BeHe₃⁹⁺ as a zigzag: a two-sided bound from Temple's inequality, with the next level bounded by Sturmians

An electron moves around these fixed nuclei, with positions (x, y, z) in bohr:
  1: charge 4 at (0.145, 0.05, 0)
  2: charge 2 at (−0.095, −0.168, 0)
  3: charge 2 at (−0.415, −0.008, 0)
  4: charge 2 at (−0.655, −0.226, 0)
E is the ground-state energy. In atomic units, without the constant repulsion between the nuclei, H = −∇²/2 + V, where V is the sum over the nuclei of −(charge)/(distance from the nucleus). Write Δ for ∇².
A variational calculation with many Gaussians gives E ≈ −21.032 (computed). It guides the search, but the proof does not rely on it. The task is to bound E from both sides, without a basis set. Proved bounds are rounded outwards at each step, and the window comes from the printed bounds.

Let E₁ be the next level among states that are even in z, as the lowest one is. On these states (H − E)(H − E₁) ≥ 0, as no level lies between. For a trial state with mean ⟨H⟩ < E₁ and variance σ² = ⟨H²⟩ − ⟨H⟩², that gives
  ⟨H⟩ − σ²/(E₁ − ⟨H⟩) ≤ E ≤ ⟨H⟩ (Temple's inequality).
E₁ may be replaced by a proved lower bound that is still above ⟨H⟩, but not by a variational estimate, which is too high. So first bound E₁ from below.

Let T = (k² − ∇²)/2. By the Birman–Schwinger principle, H has as many levels below −k²/2 as −kT⁻¹V has eigenvalues above k. For one nucleus of charge Z, that operator's eigenvalues are Z/n, and its eigenfunctions are the Sturmians of shell n, which are hydrogen-like orbitals that all have the exponent k. Keep the shells n ≤ N on each nucleus, and raise its other eigenvalues to Z/(N + 1). In the inner product ⟨f|T|g⟩, that gives
  −kT⁻¹V ≤ C + F,
where the number C is the sum of Z/(N + 1) over the nuclei, and F is the sum of Z(1/n − 1/(N + 1)) times the projection on each shell that is kept. F has finite rank, so its eigenvalues are those of a small matrix of the Sturmians' overlaps. These are polynomials times exponentials, such as (1 + kR) exp(−kR) for two 1s Sturmians a distance R apart. If C plus F's second largest eigenvalue on these states is at most k, then E₁ ≥ −k²/2. Here are the smallest such k, rounded up, as shells are added:
  N | size of the matrix | C | k | F's two largest eigenvalues | −k²/2, rounded down
  1 | 4 | 5.000 | 6.39 | 2.336, 1.388 | −20.5
  2 | 16 | 3.333 | 5.62 | 3.659, 2.283 | −15.8
  3 | 40 | 2.500 | 5.42 | 4.472, 2.912 | −14.7
At k = 5.42, the condition was verified in interval arithmetic, which proves E₁ ≥ −14.7.

Terms that are alike share a coefficient, and are written as sums:
  Σ is over all the nuclei
  Σ_A is over nucleus 1
  Σ_B is over nucleus 2
  Σ_C is over nucleus 3
  Σ_D is over nucleus 4
  Σ_K is over the pair (1, 2), 0.32 apart
  Σ_L is over the pair (3, 4), 0.32 apart
  Σ_M is over the pair (2, 3), 0.36 apart
Inside a sum, a is the electron's distance from the first nucleus and b from the second. So |∇a| = 1 and Δa = 2/a, and c = ∇a·∇b is the cosine of the angle between the directions to the two nuclei. Also r² = x² + y² + z².

Now take ψ = P, with P a combination of Slater-like functions, so that Hψ = VP − ΔP/2. The variance is the mean square of Hψ/ψ − ⟨H⟩, the deviation of the local energy. The tables of regions show where that is large, but do not steer the search. Each round scans a fixed list of functions, with exponents and constants sized from the variational calculation, skipping any that are nearly combinations of those in use. Of the candidates that do not raise ⟨H⟩ too far, it keeps the one that gives the least σ². The others shown are sampled afterwards, favouring a low σ² or ⟨H⟩ but leaving out near-ties with the one kept. These rounds are only computed, and the last state is then treated rigorously.

Using the computed E, draw an exponent at random near 0.9√(−2E), and round it. Start with equal orbitals on all the nuclei, P = Σ(exp(−6.2a)).
Then ⟨H⟩ ≈ −18.9 and σ² ≈ 190. Temple's correction is about 190/4.2 ≈ 45.

Round 1. The variance comes from these regions:
  region | probability | share of σ² | mean deviation there
  within 0.1 of nucleus 1 | 2% | 3% | 7
  within 0.1 of nucleus 2 | 3% | 24% | 23
  within 0.1 of nucleus 3 | 3% | 25% | 25
  within 0.1 of nucleus 4 | 3% | 34% | 37
  in between | 85% | 14% | −3
  over 0.5 from every nucleus | 4% | under 0.5% | −4.1
Some of the candidates have these Laplacians:
  f = Σ_K(exp(−4.96a − 1.24b)), Δf = Σ_K((−9.92/a − 2.48/b + 1.5376(17 + 8c)) exp(−4.96a − 1.24b)).
  f = Σ_D(a exp(−6.2a)), Δf = Σ_D((2/a − 24.8 + 38.44a) exp(−6.2a)).
  f = exp(−10√(0.3 + r²)), Δf = (100r²/(0.3 + r²) + 10r²/((0.3 + r²)√(0.3 + r²)) − 30/√(0.3 + r²)) exp(−10√(0.3 + r²)).
  f = Σ_M((a + b) exp(−3.1a − 3.1b)), Δf = Σ_M((2/a − 6.2(a + b)/a + 2/b − 6.2(a + b)/b − 12.4(1 + c) + 19.22(1 + c)(a + b)) exp(−3.1a − 3.1b)).
  f = Σ_A(a exp(−6.2a)), Δf = Σ_A((2/a − 24.8 + 38.44a) exp(−6.2a)).
With the coefficients that minimize σ² for each of the 90 candidates, the results include:
  function | its coefficient | ⟨H⟩ | σ²
  Σ_K(exp(−4.96a − 1.24b)) | 16 | −19.86 | 41.9
  Σ_D(a exp(−6.2a)) | 6.6 | −17.89 | 67.9
  exp(−10√(0.3 + r²)) | 410 | −20.60 | 42.6
  Σ_M((a + b) exp(−3.1a − 3.1b)) | 14 | −19.68 | 18.0
  Σ_A(a exp(−6.2a)) | 5.5 | −19.91 | 112
Keep Σ_M((a + b) exp(−3.1a − 3.1b)). Rounded, P = Σ(exp(−6.2a)) + 14 Σ_M((a + b) exp(−3.1a − 3.1b)).
Then ⟨H⟩ ≈ −19.7 and σ² ≈ 18. Temple's correction is about 18/5.0 ≈ 3.6.

Round 2. The variance comes from these regions:
  region | probability | share of σ² | mean deviation there
  within 0.1 of nucleus 1 | 1% | 24% | −21
  within 0.1 of nucleus 2 | 2% | 3% | −1
  within 0.1 of nucleus 3 | 2% | 3% | 1
  within 0.1 of nucleus 4 | 1% | 9% | 8
  in between | 85% | 59% | −0.1
  over 0.5 from every nucleus | 9% | 2% | 1.8
Some of the candidates have these Laplacians:
  f = Σ_A(exp(−10a)), Δf = Σ_A((100 − 20/a) exp(−10a)).
  f = Σ_D(exp(−20a)), Δf = Σ_D((400 − 40/a) exp(−20a)).
  f = Σ_K((b² − a²) exp(−10b)), Δf = Σ_K((20a²/b − 60b − 100a² + 40ac + 100b²) exp(−10b)).
  f = Σ_K(exp(−6.2a − 3.1b)), Δf = Σ_K((−12.4/a − 6.2/b + 9.61(5 + 4c)) exp(−6.2a − 3.1b)).
  f = Σ_M((a − b) exp(−6.2a)), Δf = Σ_M((2/a − 12.4(a − b)/a − 2/b + 12.4(c − 1) + 38.44(a − b)) exp(−6.2a)).
With the coefficients that minimize σ² for each of the 89 candidates, the results include:
  function | its coefficient | ⟨H⟩ | σ²
  Σ_A(exp(−10a)) | 0.61 | −19.79 | 15.4
  Σ_D(exp(−20a)) | −0.19 | −19.74 | 16.3
  Σ_K((b² − a²) exp(−10b)) | no gain (meaning under about 1%)
  Σ_K(exp(−6.2a − 3.1b)) | 4.7 | −20.19 | 11.5
  Σ_K(exp(−4.96a − 1.24b)) | 6.9 | −20.79 | 6.39
  Σ_M((a − b) exp(−6.2a)) | 0.56 | −19.68 | 17.4
Keep Σ_K(exp(−4.96a − 1.24b)). Rounded, P = Σ(exp(−6.2a)) + 15 Σ_M((a + b) exp(−3.1a − 3.1b)) + 7 Σ_K(exp(−4.96a − 1.24b)).
Then ⟨H⟩ ≈ −20.8 and σ² ≈ 6.4. Temple's correction is about 6.4/6.1 ≈ 1.0.

Round 3. The variance comes from these regions:
  region | probability | share of σ² | mean deviation there
  within 0.1 of nucleus 1 | 4% | 13% | 3
  within 0.1 of nucleus 2 | 2% | 8% | −4
  within 0.1 of nucleus 3 | 1% | 5% | −1.6
  within 0.1 of nucleus 4 | under 0.5% | 9% | 7
  in between | 85% | 60% | −0.2
  over 0.5 from every nucleus | 8% | 5% | 1.7
Some of the candidates have these Laplacians:
  f = Σ_L(exp(−1.24a − 4.96b)), Δf = Σ_L((−2.48/a − 9.92/b + 1.5376(17 + 8c)) exp(−1.24a − 4.96b)).
  f = Σ_M(exp(−3.1a − 3.1b)/(a + b)), Δf = Σ_M((−6.2/(a(a + b)) − 6.2/(b(a + b)) + 19.22(1 + c)/(a + b) − 2/(a(a + b)²) − 2/(b(a + b)²) + 12.4(1 + c)/(a + b)² + 4(1 + c)/(a + b)³) exp(−3.1a − 3.1b)).
  f = Σ_B(a² exp(−6.2a)), Δf = Σ_B((6 − 37.2a + 38.44a²) exp(−6.2a)).
  f = Σ_M(exp(−3.1a − 3.1b)), Δf = Σ_M((−6.2/a − 6.2/b + 19.22(1 + c)) exp(−3.1a − 3.1b)).
With the coefficients that minimize σ² for each of the 88 candidates, the results include:
  function | its coefficient | ⟨H⟩ | σ²
  Σ_L(exp(−1.24a − 4.96b)) | −0.72 | −20.84 | 5.78
  Σ_M(exp(−3.1a − 3.1b)/(a + b)) | 1.5 | −20.88 | 2.95
  exp(−10√(0.3 + r²)) | 250 | −20.96 | 3.72
  Σ_B(a² exp(−6.2a)) | −8.8 | −20.82 | 6.05
  Σ_M(exp(−3.1a − 3.1b)) | 8.2 | −20.91 | 2.42
Keep Σ_M(exp(−3.1a − 3.1b)). Rounded, P = Σ(exp(−6.2a)) + 22 Σ_M((a + b) exp(−3.1a − 3.1b)) + 15 Σ_K(exp(−4.96a − 1.24b)) + 8 Σ_M(exp(−3.1a − 3.1b)).
Then ⟨H⟩ ≈ −20.92 and σ² ≈ 2.4. Temple's correction is about 2.4/6.2 ≈ 0.39.

Round 4. The variance comes from these regions:
  region | probability | share of σ² | mean deviation there
  within 0.1 of nucleus 1 | 3% | 24% | 2.1
  within 0.1 of nucleus 2 | 3% | 1% | −0.9
  within 0.1 of nucleus 3 | 1% | 4% | 2.2
  within 0.1 of nucleus 4 | under 0.5% | 3% | −4.3
  in between | 86% | 62% | −0.2
  over 0.5 from every nucleus | 7% | 6% | 1.1
Some of the candidates have these Laplacians:
  f = y² exp(−6.2√(0.1 + r²))/(0.1 + r²), Δf = (2/(0.1 + r²) − 43.4y²/((0.1 + r²)√(0.1 + r²)) − 14y²/(0.1 + r²)² + 38.44r²y²/(0.1 + r²)² + 31r²y²/((0.1 + r²)²√(0.1 + r²)) + 8r²y²/(0.1 + r²)³) exp(−6.2√(0.1 + r²)).
  f = exp(−6.2√(0.3 + r²)), Δf = (38.44r²/(0.3 + r²) + 6.2r²/((0.3 + r²)√(0.3 + r²)) − 18.6/√(0.3 + r²)) exp(−6.2√(0.3 + r²)).
  f = Σ_A(exp(−6.2a)/(0.3 + a)), Δf = Σ_A((−12.4/(a(0.3 + a)) + 38.44/(0.3 + a) − 2/(a(0.3 + a)²) + 12.4/(0.3 + a)² + 2/(0.3 + a)³) exp(−6.2a)).
  f = Σ_A(exp(−6.2a)), Δf = Σ_A((38.44 − 12.4/a) exp(−6.2a)).
With the coefficients that minimize σ² for each of the 87 candidates, the results include:
  function | its coefficient | ⟨H⟩ | σ²
  y² exp(−6.2√(0.1 + r²))/(0.1 + r²) | 3.0 | −20.921 | 2.38
  exp(−6.2√(0.3 + r²)) | 47 | −21.008 | 0.963
  Σ_A(exp(−6.2a)/(0.3 + a)) | −0.51 | −20.991 | 1.35
  Σ_A(exp(−6.2a)) | −3.6 | −20.964 | 1.67
  exp(−10√(0.3 + r²)) | 360 | −21.016 | 0.657
Keep exp(−10√(0.3 + r²)). Rounded, P = Σ(exp(−6.2a)) + 14 Σ_M((a + b) exp(−3.1a − 3.1b)) + 13 Σ_K(exp(−4.96a − 1.24b)) + 6.7 Σ_M(exp(−3.1a − 3.1b)) + 360 exp(−10√(0.3 + r²)).
Then ⟨H⟩ ≈ −21.01 and σ² ≈ 0.67. Temple's correction is about 0.67/6.3 ≈ 0.11.

Round 5. The variance comes from these regions:
  region | probability | share of σ² | mean deviation there
  within 0.1 of nucleus 1 | 4% | 7% | −0.4
  within 0.1 of nucleus 2 | 3% | 10% | −1.2
  within 0.1 of nucleus 3 | 1% | 17% | 2.1
  within 0.1 of nucleus 4 | under 0.5% | 7% | −1.0
  in between | 87% | 52% | within ±0.05
  over 0.5 from every nucleus | 5% | 7% | −0.1
Some of the candidates have these Laplacians:
  f = Σ_L((a − b)² exp(−3.1a − 3.1b)), Δf = Σ_L((4(a − b)/a − 6.2(a − b)²/a − 4(a − b)/b − 6.2(a − b)²/b + 4(1 − c) + 19.22(1 + c)(a − b)²) exp(−3.1a − 3.1b)).
  f = Σ_M(exp(−3.1a − 6.2b)), Δf = Σ_M((−6.2/a − 12.4/b + 9.61(5 + 4c)) exp(−3.1a − 6.2b)).
  f = Σ_K(b² exp(−6.2a)), Δf = Σ_K((6 − 12.4b²/a + 38.44b² − 24.8bc) exp(−6.2a)).
  f = Σ_C(a³ exp(−6.2a)), Δf = Σ_C((12a − 49.6a² + 38.44a³) exp(−6.2a)).
  f = Σ_L((a − b) exp(−6.2a)), Δf = Σ_L((2/a − 12.4(a − b)/a − 2/b + 12.4(c − 1) + 38.44(a − b)) exp(−6.2a)).
  f = Σ_K((a − b) exp(−6.2a)), Δf = Σ_K((2/a − 12.4(a − b)/a − 2/b + 12.4(c − 1) + 38.44(a − b)) exp(−6.2a)).
With the coefficients that minimize σ² for each of the 86 candidates, the results include:
  function | its coefficient | ⟨H⟩ | σ²
  Σ_L((a − b)² exp(−3.1a − 3.1b)) | −6.7 | −21.020 | 0.323
  Σ_M(exp(−3.1a − 6.2b)) | −1.6 | −21.017 | 0.504
  Σ_K(b² exp(−6.2a)) | 3.9 | −21.026 | 0.492
  Σ_C(a³ exp(−6.2a)) | no gain
  Σ_B(a² exp(−6.2a)) | no gain
  Σ_L((a − b) exp(−6.2a)) | 1.0 | −21.017 | 0.452
  Σ_K((a − b) exp(−6.2a)) | −0.64 | −21.017 | 0.640
Keep Σ_L((a − b)² exp(−3.1a − 3.1b)). Rounded, P = Σ(exp(−6.2a)) + 9 Σ_M((a + b) exp(−3.1a − 3.1b)) + 9 Σ_K(exp(−4.96a − 1.24b)) + 4.4 Σ_M(exp(−3.1a − 3.1b)) + 300 exp(−10√(0.3 + r²)) − 6.7 Σ_L((a − b)² exp(−3.1a − 3.1b)).
Then ⟨H⟩ ≈ −21.020 and σ² ≈ 0.33. Temple's correction is about 0.33/6.3 ≈ 0.052.
One more round still finds a gain, but only five rounds were planned, so stop here.

For the last state kept, integration with interval arithmetic on boxes, with separate bounds at the nuclei and far away, gives −21.0238 ≤ ⟨H⟩ ≤ −21.0158 and σ² ≤ 0.337. Temple's correction is at most 0.337/6.31 ≤ 0.0535, which proves −21.0773 ≤ E ≤ −21.0158, a window of 0.062.